Rotating before bounding: an Ising–XXZ model on a triangle

Each site has a spin ½ with Pauli matrices X, Y, Z, and a string is a product of these. Enclose the lowest eigenvalue E₀ of
  (a) H = Z₁Z₂ + Z₁Z₃ + Z₂Z₃ + 2X₁X₂ + 2Y₁Y₂
  (b) H = 2Z₁Z₂ + 2Z₁Z₃ + 2Z₂Z₃ + 3X₁X₃ + 3Y₁Y₃

Bounds, including intermediate ones, are rounded outwards (lower ones down, upper ones up). Percentages come from the rounded numbers as printed.

(a) A sum Σ aP of mutually anticommuting strings squares to Σ a², so it is at least −√(Σ a²). Splitting the terms into such groups,
  2X₁X₂ + Z₁Z₃ ≥ −√(4 + 1) = −√5
  2Y₁Y₂ + Z₂Z₃ ≥ −√(4 + 1) = −√5
  Z₁Z₂ ≥ −1
and E₀ ≥ −1 − 2√5 ≥ −5.4722.

A unitary U = exp(iθG/2) keeps the spectrum but changes this bound, so G and θ can be chosen to improve it. A string P that anticommutes with G becomes U†PU = cP + i·sPG, where c = cos θ and s = sin θ. G = Y₁X₂Z₃ with c = 0.6, s = −0.8 sends
  Z₁Z₃ → 0.6Z₁Z₃ − 0.8X₁X₂, Z₂Z₃ → 0.6Z₂Z₃ + 0.8Y₁Y₂, 2X₁X₂ → 1.2X₁X₂ + 1.6Z₁Z₃, 2Y₁Y₂ → 1.2Y₁Y₂ − 1.6Z₂Z₃
and gives H′ = Z₁Z₂ + 2.2Z₁Z₃ + 0.4X₁X₂ − Z₂Z₃ + 2Y₁Y₂.

Grouping again,
  0.4X₁X₂ − Z₂Z₃ ≥ −1.078
  Z₁Z₂ ≥ −1
  2Y₁Y₂ + 2.2Z₁Z₃ ≥ −2.974
so E₀ ≥ −5.052.

For an upper bound, use the original H and take the uniform mixture with X₁X₂ = Y₁Y₂ = −1. Only products of the fixed strings have nonzero means, so ⟨Z₁Z₂⟩ = −1, ⟨Z₁Z₃⟩ = ⟨Z₂Z₃⟩ = 0. This gives ⟨H⟩ = −1 + 2·(−1) + 2·(−1) = −5.

Hence −5.052 ≤ E₀ ≤ −5, a gap of 1.0% of the trial energy's depth below the spectrum's mean (at 0). Numerically (uncertified) E₀ ≈ −5.0000, so the lower bound has all of the slack.

(b) Grouping the terms,
  2Z₁Z₂ + 3X₁X₃ ≥ −√(4 + 9) = −√13
  2Z₂Z₃ + 3Y₁Y₃ ≥ −√(4 + 9) = −√13
  2Z₁Z₃ ≥ −2
and E₀ ≥ −2 − 2√13 ≥ −9.2112.

G = Y₁Z₂X₃ with c = 0.6, s = −0.8 sends
  2Z₁Z₂ → 1.2Z₁Z₂ − 1.6X₁X₃, 2Z₂Z₃ → 1.2Z₂Z₃ + 1.6Y₁Y₃, 3X₁X₃ → 1.8X₁X₃ + 2.4Z₁Z₂, 3Y₁Y₃ → 1.8Y₁Y₃ − 2.4Z₂Z₃
and gives H′ = 3.6Z₁Z₂ + 0.2X₁X₃ + 2Z₁Z₃ − 1.2Z₂Z₃ + 3.4Y₁Y₃.

Grouping again,
  3.6Z₁Z₂ + 3.4Y₁Y₃ ≥ −4.952
  0.2X₁X₃ − 1.2Z₂Z₃ ≥ −1.217
  2Z₁Z₃ ≥ −2
so E₀ ≥ −8.169.

For an upper bound, use the original H and take the state (unnormalized, with Z = 1 on ↑):
  |↑↓↓⟩ − |↓↓↑⟩ on sites 1, 2 and 3, with ⟨X₁X₃⟩ = ⟨Y₁Y₃⟩ = ⟨Z₁Z₃⟩ = −1, ⟨Z₁Z₂⟩ = ⟨Z₂Z₃⟩ = 0
This gives ⟨H⟩ = 2·(−1) + 3·(−1) + 3·(−1) = −8.

Hence −8.169 ≤ E₀ ≤ −8, a gap of 2.1% of the trial energy's depth below the spectrum's mean (at 0). Numerically E₀ ≈ −8.0000, so the lower bound has all of the slack.